Is the CCSD density matrix that of any state? H₃Se⁺ with Se–H1 at 2.5 Å, (8e, 7o)

The model geometry is C3v, with these bond lengths in Å: each Se–H 1.48. Angle: H1–Se–H2 93°. From there Se–H1 is set to 2.5 Å, the pieces moving rigidly. H is the Coulomb Hamiltonian of 8 electrons in the 7 natural orbitals of a ¹A′ CASSCF/cc-pVDZ solution, with 14 inner orbitals (10 a′, 4 a″) kept full. This finite model is defined by its integrals in double precision, and its lower bounds say nothing about the continuum.

Orbitals (Cs labels; main atomic weights):
1 (a′): on Se; Se 4s 88%, H2/H3 1s 8%
2 (a′): σ(Se–H2, Se–H3); Se 4p 66%, H2/H3 1s 32%
3 (a″): σ(Se–H2, Se–H3); Se 4p 53%, H2/H3 1s 44%
4 (a′): σ(Se–H1); Se 4p 61%, H1 1s 39%
5 (a′): σ*(Se–H1); H1 1s 59%, Se 4p 38%
6 (a″): σ*(Se–H2, Se–H3); H2/H3 1s 51%, Se 4p 46%
7 (a′): σ*(Se–H2, Se–H3); H2/H3 1s 52%, Se 4p 29%

The determinant Φ with occupations |2222000⟩ lies at −2401.1106 hartree. E is H's lowest singlet eigenvalue, in millihartree (mEh) from there, and −E will be called the correlation energy. Which positivity conditions do the CCSD moments break, and does that take the CCSD energy below E?

Energy bounds are rounded outwards (lower ones down, upper ones up), and the Hartree–Fock, MP2, CCSD and CCSD(T) energies towards E. The bounds' gaps, and the percentages that follow, come from the printed numbers.

⟨H⟩ is linear in the one- and two-electron density matrices (the moments), so its minimum under conditions that every state obeys is a lower bound, here certified in interval arithmetic. The minimizing moments are called the optimum. With annihilators a, occupations n = a†a and their total N, ⟨B†B⟩ ≥ 0 for any linear combination B of monomials aa (D), a†a† (Q) or a†a (G). For aaa (T1) or a†aa (T2), the three-electron terms cancel in ⟨B†B + BB†⟩ ≥ 0. The moments are spin-invariant, and obey the sum rules ⟨X(N − 8)⟩ = ⟨XS_z⟩ = 0 for X = 1 or a†a.

Full CI (260 ¹A′ functions) gives a state Ψ with the leading weights |2222000⟩ 0.825, |2220200⟩ 0.140, |2112011⟩ 0.011, |2202020⟩ 0.0057, |2022020⟩ 0.0029, |2022002⟩ 0.0027. Ψ proves E ≤ −106.239 and is numerically exact, so a lower bound's gap to that is its own slack. MP2, CCSD (iterated from the CISD amplitudes) and CCSD(T) are floating-point values for the same H, on the restricted Hartree–Fock solution that Φ relaxes to. Its HOMO–LUMO gap is 0.37 hartree. In mEh from Φ, it lies at −4.908, MP2 at −62.160, CCSD at −106.093 and CCSD(T) at −106.261.

The CCSD moments are symmetrized matrix elements between its left (Λ) and right states. They obey the sum rules and give its energy, but since the two states differ, squares need not be positive. Like the optima, they are uncertified. In this selection, n with no arrow counts both spins, and S is an orbital's spin.
rounded mean of | Ψ | CCSD | DQG+T1+T2 | DQG
n₁ | 1.995 | 1.995 | 1.995 | 1.987
n₂ | 1.972 | 1.972 | 1.972 | 1.967
n₃ | 1.966 | 1.966 | 1.966 | 1.961
n₄ | 1.707 | 1.707 | 1.707 | 1.709
n₅ | 0.293 | 0.294 | 0.293 | 0.304
n₆ | 0.038 | 0.038 | 0.038 | 0.041
n₇ | 0.029 | 0.029 | 0.029 | 0.031
a†₅↑a†₅↓a₄↓a₄↑ | −0.350 | −0.351 | −0.350 | −0.346
a†₆↑a†₆↓a₃↓a₃↑ | −0.082 | −0.082 | −0.082 | −0.090
a†₆↑a†₆↓a₂↓a₂↑ | −0.058 | −0.058 | −0.058 | −0.055
S₂·S₃ | −0.009 | −0.009 | −0.009 | −0.007

An eigenvalue is the least value of a condition's mean square over B with coefficients of norm 1. For the CCSD moments:
condition | eigenvalue | its operator B
D | −0.00014 | 0.64 a₆↓a₅↑ − 0.64 a₆↑a₅↓ + 0.29 a₇↓a₆↑ − 0.29 a₇↑a₆↓ + …
Q | −0.00018 | 0.67 a†₄↑a†₄↓ − 0.45 a†₂↑a†₂↓ − 0.42 a†₃↑a†₃↓ + 0.27 a†₅↑a†₅↓ − 0.17 a†₁↑a†₁↓ + …
G | −0.00045 | 0.44 a†₄↑a₅↑ + 0.44 a†₄↓a₅↓ + 0.40 a†₃↑a₆↑ + 0.40 a†₃↓a₆↓ − 0.33 a†₂↑a₇↑ + …
T1 | −0.00010 | 0.52 a₆↑a₅↓a₁↑ − 0.45 a₆↓a₅↑a₁↑ − 0.36 a₆↓a₅↑a₂↑ + 0.35 a₆↑a₅↓a₂↑ + 0.24 a₇↓a₅↑a₃↑ + …
T2 | −0.0016 | 0.50 n₅↑a₄↑ − 0.49 a†₄↓a₅↓a₅↑ + 0.49 n₅↓a₄↑ − 0.39 n₄↓a₄↑ + 0.13 n₆↑a₄↑ + …

CCSD violates D, for example on orbitals 1 [on Se], 4 [σ(Se–H1)], 5 [σ*(Se–H1)] and 7 [σ*(Se–H2, Se–H3)]. Take B₁ = a₄↑a₁↑ and B₂ = a₇↑a₅↑.
rounded mean of | Ψ | CCSD
B₁†B₁ = n₁↑n₄↑ | 0.851296 | 0.850966
B₂†B₂ = n₅↑n₇↑ | 0.002033 | 0.000057
B₁†B₂ = a†₁↑a†₄↑a₇↑a₅↑ | 0.008055 | 0.008477
In the last column the cross term's size exceeds the Cauchy–Schwarz limit √(0.850966×0.000057) = 0.006965. For B = B₁ − 74B₂, ⟨B†B⟩ = 0.850966 + 5476×0.000057 − 148×0.008477 = −0.091498, against 10.791864 in Ψ.

CCSD violates Q, for example on orbitals 3 [σ(Se–H2, Se–H3)], 4 [σ(Se–H1)], 5 [σ*(Se–H1)] and 6 [σ*(Se–H2, Se–H3)]. Take B₁ = a†₅↑a†₆↓, B₂ = a†₅↓a†₆↑ and B₃ = a†₃↑a†₄↓.
rounded mean of | Ψ | CCSD
B₁†B₁ = (1−n₅↑)(1−n₆↓) = 1 − n₅↑ − n₆↓ + n₅↑n₆↓ | 0.83809 | 0.83528
B₂†B₂ = (1−n₅↓)(1−n₆↑) = 1 − n₅↓ − n₆↑ + n₅↓n₆↑ | 0.83809 | 0.83528
B₃†B₃ = (1−n₃↑)(1−n₄↓) = 1 − n₃↑ − n₄↓ + n₃↑n₄↓ | 0.00316 | 0.00079
B₁†B₂ = a₆↓a₅↑a†₅↓a†₆↑ = a†₅↓a†₆↑a₆↓a₅↑ | −0.00079 | −0.00086
B₁†B₃ = a₆↓a₅↑a†₃↑a†₄↓ = a†₃↑a†₄↓a₆↓a₅↑ | 0.01967 | 0.02077
B₂†B₃ = a₆↑a₅↓a†₃↑a†₄↓ = a†₃↑a†₄↓a₆↑a₅↓ | −0.01721 | −0.01698
For B = B₁ − B₂ − 39B₃, the last column gives ⟨B†B⟩ = 0.83528 + 0.83528 + 1521×0.00079 + 2×0.00086 − 78×0.02077 − 78×0.01698 = −0.07063, against 3.60748 in Ψ.

CCSD violates G, for example on orbitals 3 [σ(Se–H2, Se–H3)], 4 [σ(Se–H1)], 5 [σ*(Se–H1)] and 6 [σ*(Se–H2, Se–H3)]. Take B₁ = a†₅↑a₃↓ and B₂ = a†₄↑a₆↓.
rounded mean of | Ψ | CCSD
B₁†B₁ = n₃↓(1−n₅↑) = n₃↓ − n₃↓n₅↑ | 0.83923 | 0.83666
B₂†B₂ = (1−n₄↑)n₆↓ = n₆↓ − n₄↑n₆↓ | 0.00302 | 0.00030
B₁†B₂ = a†₃↓a₅↑a†₄↑a₆↓ = a†₃↓a†₄↑a₆↓a₅↑ | −0.01721 | −0.01698
In the last column the cross term's size exceeds the Cauchy–Schwarz limit √(0.83666×0.00030) = 0.01584. For B = B₁ + 41B₂, ⟨B†B⟩ = 0.83666 + 1681×0.00030 − 82×0.01698 = −0.05140, against 4.50463 in Ψ.

The lower bounds L are:
conditions | L | gap over −E | seconds
DQ | −179.480 | 69% | 0.06
DQG | −113.618 | 6.9% | 0.1
DQG+T1 | −108.737 | 2.4% | 0.2
DQG+T1+T2 | −106.331 | 0.087% | 1.4
Each comes with an identity ⟨H⟩ − L = a sum of squares, which holds for any moments that obey the sum rules. Split by condition, the certificates found give, in mEh:
certificate | moments | D | Q | G | T1 | T2 | rounding | ⟨H⟩ − L
DQ | Ψ | 34.509 | 38.732 | – | – | – | 0.000 | 73.241
DQ | CCSD | 34.738 | 38.650 | – | – | – | −0.001 | 73.387
DQG | Ψ | 0.427 | 1.864 | 5.088 | – | – | 0.000 | 7.379
DQG | CCSD | 0.404 | 1.858 | 5.264 | – | – | −0.001 | 7.525
DQG+T1 | Ψ | 0.067 | 0.478 | 0.692 | 1.260 | – | 0.001 | 2.498
DQG+T1 | CCSD | 0.112 | 0.472 | 0.838 | 1.223 | – | −0.001 | 2.644
DQG+T1+T2 | Ψ | 0.004 | 0.006 | 0.015 | 0.002 | 0.064 | 0.001 | 0.092
DQG+T1+T2 | CCSD | 0.009 | 0.001 | 0.078 | 0.005 | 0.145 | 0.000 | 0.238

CCSD is at least 0.146 mEh above E (about 0.14% of −E), although no state has its moments. CCSD(T) lies within the last pair of printed bounds, which do not say on which side of E it is. MP2 is at least 44.079 mEh above E (about 41% of −E).